Ground state of 6 particles with the Riesz repulsion 1/r⁶ in a 3D harmonic trap

6 identical classical particles move in 3 dimensions, each with the energy U = ρ²/2 at distance ρ from the centre. Each of the 15 pairs adds v = 1/r⁶, with r the straight-line distance. Enclose the lowest energy E₀ over all configurations.

Bounds are rounded outwards (lower ones down, upper ones up). Gaps come from the printed bounds.

The tangent in r² at r = 1.57 gives v ≥ 0.26709 − 0.081269r² (rounded outwards). As Σ_pairs r² ≤ 6 Σρ², each particle is left with U − 0.487614ρ² ≥ 0, and E₀ ≥ 4.006.

The best of 600 numerical descents (point group Oh), with its particles grouped by ρ, and with distances and energies from the unrounded positions:
particles | ρ | nearest r | ΣU | Σv within
6 | 1.056 | 1.493 | 3.34569 | 1.11523
The total, verified and rounded up, gives E₀ ≤ 4.46092.

Let K(x, x′) = Σ_m K_m(ρ, ρ′) P_m(cos γ), with Legendre polynomials of the angle γ at the centre. If each K_m is a positive semidefinite form in a few functions of ρ, then Σ_ij K, with i = j included, is a sum of squares. Subtracting it and sharing the one-body terms among the pairs gives E₀ ≥ 15 min [v − 2K(x, x′) + W(x) + W(x′)] with W = [U − K(x, x)]/5. With functions adapted to the trial configuration above, a semidefinite program picks K at sampled positions, and the minimum is then bounded rigorously on small cells, and far out by the growth of U. Its dual, the relaxed optimum, is a pair distribution that no configuration need have. The table gives its (uncertified) particle count and mean ρ. Gaps are relative to 6a|v′(a)| = 3.29, with a = 1.49 the median nearest distance.
functions for m = 0, 1, … | relaxed optimum | lower bound | gap | seconds
2 1 | 6 at 1.01 | 4.081 | 12% | 5.4
3 2 1 | 6 at 1.04 | 4.45539 | 0.17% | 5.6
4 2 2 1 1 | 6 at 1.06 | 4.46055 | 0.011% | 4.8

A harmonic costs nothing on a thin shell where its own sum vanishes. On the trial's largest row, the unrounded angles give Σ_ij P_m(cos γ) = 0, 0, 0, 21 for m = 1 to 4. Most of the best kernel's gap of 0.00037 is lost in passing from sampled positions to whole cells.

In all, 4.46055 ≤ E₀ ≤ 4.46092, a gap of 0.011% against the tangent's 14%.